Ground-state bootstrap of a loop of five Josephson junctions

Superconducting islands 1, 2, 3 and 4 and the ground, 0, are joined by the junctions 1–0, 1–2 (area 2), 2–4, 3–0 and 3–4. A junction of the default area, 1, has capacitance C and Josephson energy 10, in units of e²/2C. A further capacitance C joins 1–2. H = 4nᵀc⁻¹n + V, where c is the capacitance matrix in units of C, nⱼ = −i ∂/∂φⱼ counts Cooper pairs, with no cut-off, and
  V = −10 cos φ₁ − 10 cos φ₃ − 20 cos(φ₁ − φ₂) − 10 cos(φ₂ − φ₄) − 10 cos(φ₃ − φ₄).
Bound the ground energy E₀ on both sides.

Bounds, including derived ones, are rounded outwards (lower ones down, upper ones up). Gaps and growth factors come from the printed numbers.

Here c = [4, −3, 0, 0; −3, 4, 0, −1; 0, 0, 2, −1; 0, −1, −1, 2], so the charging energy is (40n₁² + 72n₁n₂ + 24n₁n₃ + 48n₁n₄ + 48n₂² + 32n₂n₃ + 64n₂n₄ + 40n₃² + 56n₃n₄ + 56n₄²)/13. The ground state is invariant under (φ₁, φ₂, φ₃, φ₄) → (−φ₁, −φ₂, −φ₃, −φ₄). For an angle θ, write i[H, θ] = 2κm with [θ, m] = i, and V′ = i[m, V]. The stationarity of m sin tθ is the recursion 2κt⟨m cos tθ m⟩ = ⟨V′ sin tθ⟩ − ½κt³⟨cos tθ⟩. For instance, at t = 1:
  θ = φ₁: κ = 40/13, m = n₁ + 0.9n₂ + 0.3n₃ + 0.6n₄, V′ = 10 sin φ₁ + 3 sin φ₃ + 2 sin(φ₁ − φ₂) + 3 sin(φ₂ − φ₄) − 3 sin(φ₃ − φ₄)
    ⟨m cos θ m⟩ = (130 − 40⟨cos φ₁⟩ + 26⟨cos φ₂⟩ − 130⟨cos 2φ₁⟩ − 39⟨cos(φ₁ + φ₃)⟩ + 39⟨cos(φ₁ − φ₃)⟩ − 26⟨cos(2φ₁ − φ₂)⟩ − 39⟨cos(φ₁ + φ₂ − φ₄)⟩ + 39⟨cos(φ₁ + φ₃ − φ₄)⟩ − 39⟨cos(φ₁ − φ₃ + φ₄)⟩ + 39⟨cos(φ₁ − φ₂ + φ₄)⟩)/160
  θ = φ₁ − φ₂: κ = 16/13, m = 0.25n₁ − 0.75n₂ − 0.25n₃ − 0.5n₄, V′ = 2.5 sin φ₁ − 2.5 sin φ₃ + 20 sin(φ₁ − φ₂) − 2.5 sin(φ₂ − φ₄) + 2.5 sin(φ₃ − φ₄)
    ⟨m cos θ m⟩ = (520 + 65⟨cos φ₂⟩ + 65⟨cos(φ₁ − φ₄)⟩ − 32⟨cos(φ₁ − φ₂)⟩ − 65⟨cos(2φ₁ − φ₂)⟩ + 65⟨cos(φ₁ − φ₂ + φ₃)⟩ − 65⟨cos(φ₁ − φ₂ − φ₃)⟩ − 520⟨cos(2φ₁ − 2φ₂)⟩ − 65⟨cos(φ₁ − φ₂ + φ₃ − φ₄)⟩ + 65⟨cos(φ₁ − φ₂ − φ₃ + φ₄)⟩ − 65⟨cos(φ₁ − 2φ₂ + φ₄)⟩)/128

For a real periodic F, H is the local energy ε = (H exp F)/exp F plus a positive form in the operators ∂ⱼ − ∂ⱼF. Take
  F = 1.1 cos φ₁ + 1.1 cos φ₃ + 2.7 cos(φ₁ − φ₂) + 1.1 cos(φ₂ − φ₄) + 1.1 cos(φ₃ − φ₄)
  ∂₁F = −1.1 sin φ₁ − 2.7 sin(φ₁ − φ₂)
  ∂₂F = 2.7 sin(φ₁ − φ₂) − 1.1 sin(φ₂ − φ₄)
  ∂₃F = −1.1 sin φ₃ − 1.1 sin(φ₃ − φ₄)
  ∂₄F = 1.1 sin(φ₂ − φ₄) + 1.1 sin(φ₃ − φ₄)
  ε = (−3878 − 2150 cos φ₁ − 297 cos φ₂ − 2150 cos φ₃ − 363 cos φ₄ + 605 cos 2φ₁ + 363 cos(φ₁ + φ₃) − 297 cos(φ₁ − φ₄) − 363 cos(φ₁ − φ₃) − 5420 cos(φ₁ − φ₂) − 2150 cos(φ₂ − φ₄) − 363 cos(φ₂ − φ₃) + 605 cos 2φ₃ − 2150 cos(φ₃ − φ₄) + 297 cos(2φ₁ − φ₂) + 363 cos(φ₁ + φ₂ − φ₄) − 363 cos(φ₁ + φ₃ − φ₄) + 363 cos(φ₁ − φ₃ + φ₄) − 297 cos(φ₁ − φ₂ + φ₃) − 363 cos(φ₁ − φ₂ + φ₄) + 297 cos(φ₁ − φ₂ − φ₃) − 363 cos(φ₂ + φ₃ − φ₄) + 363 cos(φ₂ − φ₃ − φ₄) + 363 cos(2φ₃ − φ₄) + 1458 cos(2φ₁ − 2φ₂) + 297 cos(φ₁ − φ₂ + φ₃ − φ₄) − 297 cos(φ₁ − φ₂ − φ₃ + φ₄) + 297 cos(φ₁ − 2φ₂ + φ₄) + 605 cos(2φ₂ − 2φ₄) + 363 cos(φ₂ + φ₃ − 2φ₄) + 605 cos(2φ₃ − 2φ₄))/325
A sum of squares proves ε ≥ −45.2, so E₀ ≥ −45.2.

At level L, an operator O combines products of up to L of V's exponentials, and of up to L − 1 with one nⱼ. Every state has ⟨O†O⟩ ≥ 0, and the ground state is stationary and has ⟨O†[H, O]⟩ ≥ 0 too. The least and greatest ⟨H⟩ that they allow bound E₀, by exactly checked semidefinite duals. The gap is from the lower bound to the best trial energy, relative to the zero-point energy, E₀ − min V ≈ 16.4.

L | operators | lower, from ⟨O†O⟩ alone | lower | upper | gap | seconds
1 | 15 | −44.8 | −44.7 | none | 0.070 | 0.2
2 | 105 | −43.595 | −43.5669 | −35.8 | 6.0×10⁻⁴ | 170

Trial states give E₀ ≤ −35.3 (a product state) and E₀ ≤ −43.5570 (all |nⱼ| ≤ 9). With constraints left out at level 2:

restriction | lower | distance from the best trial energy grows by
no exponential multiplies an nⱼ | −43.73 | ×17
no new operator uses φ₁ − φ₂ | −43.599 | ×4.2
no new operator uses φ₃ − φ₄ | −43.590 | ×3.3

The constraints bound other means too. The last two columns are uncertified.

mean of | certified at level 2, with ⟨H⟩ ≤ the trial energy | an optimum of ⟨O†O⟩ ≥ 0 at level 1 | product state
cos φ₁ | [0.8259, 0.8277] | 0.83 | 0.88
cos(φ₁ − φ₂) | [0.91629, 0.91683] | 0.92 | 0.76

With a flux phase of π on junction 3–4 instead, level 2 and a trial state put E₀ in [−35.161, −35.078], higher by at least 8.39. The harmonic approximation min V + ½Σω, with min V ≈ −60 and ω ≈ 7.44, 8.94, 8.94, 8.94, gives −42.87, which is provably too high.